Moment hierarchy for a compass-type model on a bond-depleted diamond lattice, K = (1, 1)

Spins 1/2 with Pauli matrices σ = (X, Y, Z) sit on an infinite diamond lattice with 1/4 of its bonds removed. Its 3D cell has eight sites (A1 to A4, B1 to B4), and B2(0,0,1) is B2 shifted by (0,0,1) cells. Each cell's twelve bonds form two symmetry classes:
class 1, K₁ = 1: x-bonds A1–B2, A2–B4, A3–B1, A4–B3; y-bonds A1–B1, A2–B3, A3–B2(0,0,1), A4–B4(0,0,1) (making chains)
class 2, K₂ = 1: z-bonds A1–A2, A1–A4(0,−1,0), A2–A3(1,0,−1), A3–A4(−1,−1,0) (making chains)
H = Σ K σᵞᵢσᵞⱼ counts each bond once. Here γ is the bond's own axis. Bound the ground-state energy per site, e.

Bounds and proved ranges are rounded outwards (lower ends down, upper ends up). Gaps and percentages come from the printed numbers.

Let k₁, k₂ be the means of ⟨σᵞσᵞ⟩ over each class. Then e = k₁ + 0.5 k₂. A symmetry that permutes the bonds' axes permutes X, Y and Z with them, by a rotation that includes time reversal if the permutation is odd. Squares give a first bound. Products are symmetrized, so that anticommuting strings cancel, and a string outside H is bounded by ±1.
Call A1 site 0 and B2, B1, A2, A4(0,−1,0) sites 1 to 4, with T₁ = X₀X₁+Y₀Y₂ and T₂ = Z₀Z₃+Z₀Z₄. For V = 1.7 + T₁ + 0.5 T₂,
  0 ≤ V² = 2.89 + 3.4 T₁ + 1.7 T₂ + T₁² + T₁T₂ + 0.25 T₂².
On average T₁ = 2k₁, T₂ = 2k₂, T₁² = 2, T₁T₂ = 0 and T₂² ≤ 4, so 6.8 k₁ + 3.4 k₂ ≥ −5.89.
Multiplying by 5/34 gives e ≥ −0.8662.

Any state bounds e from above. These repeat a unit along the given cell vectors, perhaps with commuting or disjoint gates on top, so that interval arithmetic can evaluate them on the infinite lattice.
optimized unit | repeated by | e ≤
eight unentangled spins | (1,0,0) (0,1,0) (0,0,1) | −0.625 + 10⁻⁶
eight spins with 12 commuting gates exp(−iθSᶻSᶻ), one a bond, in local axes | (1,0,0) (0,1,0) (0,0,1) | −0.7329
one 16-site cluster | (1,1,0) (1,0,1) (0,1,1) | −0.7402
one 16-site cluster joined by four 4-site gates | (1,1,0) (1,−1,0) (0,0,1) | −0.7517

The matrix ⟨P†Q⟩ over any list of operators is positive semidefinite in every state. A ground state averaged over symmetries keeps its energy, so entries can be equated under translations and 8 point operations, and many vanish or coincide by spin symmetries and time reversal. Optimizing over the remaining entries, or moments, is a semidefinite program, whose dual certificate is verified in interval arithmetic. Lists are centred on A1 and B1, with 1 included, and reach is the sum of an operator's sites' distances from the centre, in bonds. For example, with A1, B2, B1, A2 as sites 0 to 3, the matrix's real part includes
P \ Q | X₀ | X₁ | iY₀Z₃ | iZ₀Y₂
X₀ | 1 | k₁ | −k₂ | k₁
X₁ | k₁ | 1 | 0 | 0
iY₀Z₃ | −k₂ | 0 | 1 | 0
iZ₀Y₂ | k₁ | 0 | 0 | 1

rung | operators added (how many at each centre) | moments | e ≥ | relative gap to −0.7517 | uncertified k₁, k₂ | seconds
1 | X, Y, Z to reach 1 (15+9); H's own bond strings to reach 1 (4+2) | 3 | −0.8661 | 15% | −0.58, −0.58 | <0.1
2 | X, Y, Z to reach 6 (543+471); H's own bond strings to reach 9 (120+98) | 662 | −0.8661 | 15% | −0.58, −0.58 | 0.5
3 | other Pauli strings on bonds to reach 11 (1696+1440) | 698 | −0.8061 | 7.2% | −0.58, −0.45 | 0.5
4 | products of spins two steps apart to reach 6 (810+603) | 981 | −0.8061 | 7.2% | −0.58, −0.45 | 1
5 | three-spin products to reach 6 (972+729) | 1390 | −0.7839 | 4.3% | −0.53, −0.50 | 2
6 | H's own bond strings to reach 11 (212+180); products of spins two steps apart to reach 10 (3204+2601); three-spin products to reach 14 (6210+5049) | 4446 | −0.7837 | 4.3% | −0.53, −0.50 | 48
Three-spin products live on connected triples.

Starting from rung 5's −0.7839, each group of operators is either dropped or extended by one shell, and the extensions' gains were used to choose rung 6:
operators | e ≥ if dropped | next reach (how many) | moments | e ≥ if extended
X, Y, Z | −0.7887 | not run | – | –
H's own bond strings | −0.7846 | 11 (212+180) | 2006 | −0.7838
other Pauli strings on bonds | −0.7890 | not run | – | –
products of spins two steps apart | −0.7876 | 8 (1710+1341) | 1547 | −0.7838
three-spin products | −0.8061 | 8 (1296+1053) | 1520 | −0.7838
Dropping three-spin products costs most, 0.0222 or 69% of that rung's gap. Adding other Pauli strings on bonds gained 0.06 at first, but only 0.0051 of that is lost by dropping them now.

Rung 6 raises the −0.8662 worked out above to −0.7837, with a separate certificate that isn't printed. So −0.7837 ≤ e ≤ −0.7517, which is 0.1267 to 0.1587 below the unentangled state's −0.625. Diagonalizing 16 sites with periods (1,1,0) (1,−1,0) (0,0,1) gives an uncertified −0.8090, which the lower bound rules out for the infinite lattice. Minimizing and maximizing a mean under rung 5 and e ≤ −0.7517 bounds it too.
symmetry-averaged mean | rung 6, uncertified | best trial state | proved range
k₁ | −0.533 | −0.479 | −0.626 to −0.379
k₂ | −0.500 | −0.546 | −0.744 to −0.251

At other values of K₂, rung 5 and a state with commuting gates, its repeating unit and angles chosen afresh for each row, give these bounds, beside the rung's uncertified means:
K₂ | e ≥ | e ≤ | relative gap | k₁ | k₂
0.25 | −0.6617 | −0.6308 | 4.9% | −0.64 | −0.16
0.5 | −0.6891 | −0.6479 | 6.4% | −0.62 | −0.27
0.75 | −0.7295 | −0.6745 | 8.2% | −0.59 | −0.37
1.25 | −0.8544 | −0.8168 | 4.6% | −0.46 | −0.62
1.5 | −0.9383 | −0.9119 | 2.9% | −0.40 | −0.71
2 | −1.1352 | −1.1230 | 1.1% | −0.29 | −0.85